A Delsarte–Yudin test of the axes through the tensor product of simplices with 6 and 9 vertices as a ground state of 1/r⁶ on ℝP³⁹

N = 54 undirected axes in ℝ⁴⁰ act as classical particles. Two at an angle θ have the distance r = sin θ. The energy E sums 1/r⁶ over all 1431 pairs, and E₀ is its minimum. The candidate is the axes through the tensor products of unit vectors to the vertices of regular simplices of 6 and 9 points.

Bounds are rounded outwards (lower ones down, upper ones up). Unlike other decimals, differences from a bound (also as percentages) use its printed value, and shares of the slack are rounded so that they add up.

Inner products multiply. Changing a factor contributes −1/5 and −1/8 respectively, in 5 and 8 ways. For axes these inner products are squared.

With t = cos²θ, a pair has f(t) = 1/(1 − t)³. The zonal polynomials of ℝP³⁹ are P₁ = (40t − 1)/39, P₂ = (616t² − 84t + 1)/533, P₃ = (32384t³ − 10120t² + 660t − 5)/22919, P₄ = (382720t⁴ − 206080t³ + 30912t² − 1288t + 7)/206271, P₅ = (2795520t⁵ − 2246400t⁴ + 582400t³ − 56000t² + 1680t − 7)/1077193, … Decimals are calculated from unrounded values, and then rounded.
t | partners n | f | P₁ | P₂ | P₃ | P₄ | P₅
1/1600 | 40 | 1.001877 | −1/40 | 569/320000 | −0.00020033 | 3.0092×10⁻⁵ | −5.5438×10⁻⁶
1/64 | 8 | 262144/250047 | −1/104 | −83/272896 | 6073/46938112 | −3.0743×10⁻⁵ | 7.1190×10⁻⁶
1/25 | 5 | 15625/13824 | 1/65 | −859/333125 | 0.00031767 | −3.5246×10⁻⁵ | 2.2364×10⁻⁶
So E/N = ½ Σ n f = 27.05676. The candidate's structure factors S_k = 1 + Σ n P_k are S₁ = 0, S₂ = 173151/164000, S₃ = 0.99461, S₄ = 1.0008, S₅ = 0.99985, so it's a 1-design. Any configuration's S_k are sums of squares, and for h = Σ c_k P_k,
2E/N = 54c₀ − h(1) + Σ n (f − h) + Σ_(k≥1) c_k S_k.
A bound needs h ≤ f and c₁, c₂, … ≥ 0.

Interpolating f at its own 1/1600, 1/1600, 1/64, 1/64, 1/25, 1/25 gives Newton coefficients 1.001877, 3.007512, 6.172811, 10.50419, 16.63153, 24.46781, and h = 1.088344 + 4.025382 P₁ + 9.555372 P₂ + 16.62607 P₃ + 18.60452 P₄ + 9.428142 P₅. It proves E₀/N ≥ −0.28, and misses the candidate by (c₂S₂ + c₃S₃ + c₄S₄ + c₅S₅)/2 ≈ 27.3.

With S₁ = 0 the 53 partners have the mean t = 7/1060, so Jensen's inequality suggests a tangent nearby. At t = 1/151, f = 1.020134 and f′ = 3.080804, so the tangent is h = 1.076751 + 3.003783 P₁. The slack f − h = (22801/168750000)(t − 1/151)²(45401 − 60702t + 22801t²)/(1 − t)³ is nonnegative on [0, 1). Hence E₀/N ≥ (54c₀ − h(1))/2 ≈ (54 × 1.076751 − 4.08053)/2, and
27.0320 ≤ E₀/N ≤ 27.0568.

These bounds differ by 0.0248, which is 1.4% of the 1.79 saved over random positions. Of the slack, 17.8% comes from t = 1/1600, 8.3% from t = 1/64 and 73.9% from t = 1/25. The candidate is not a ground state: numerical descent reaches a verified E/N ≤ 27.0333, which is below the candidate's E/N by 0.0235, or 95% of the gap. So 27.0320 ≤ E₀/N ≤ 27.0333.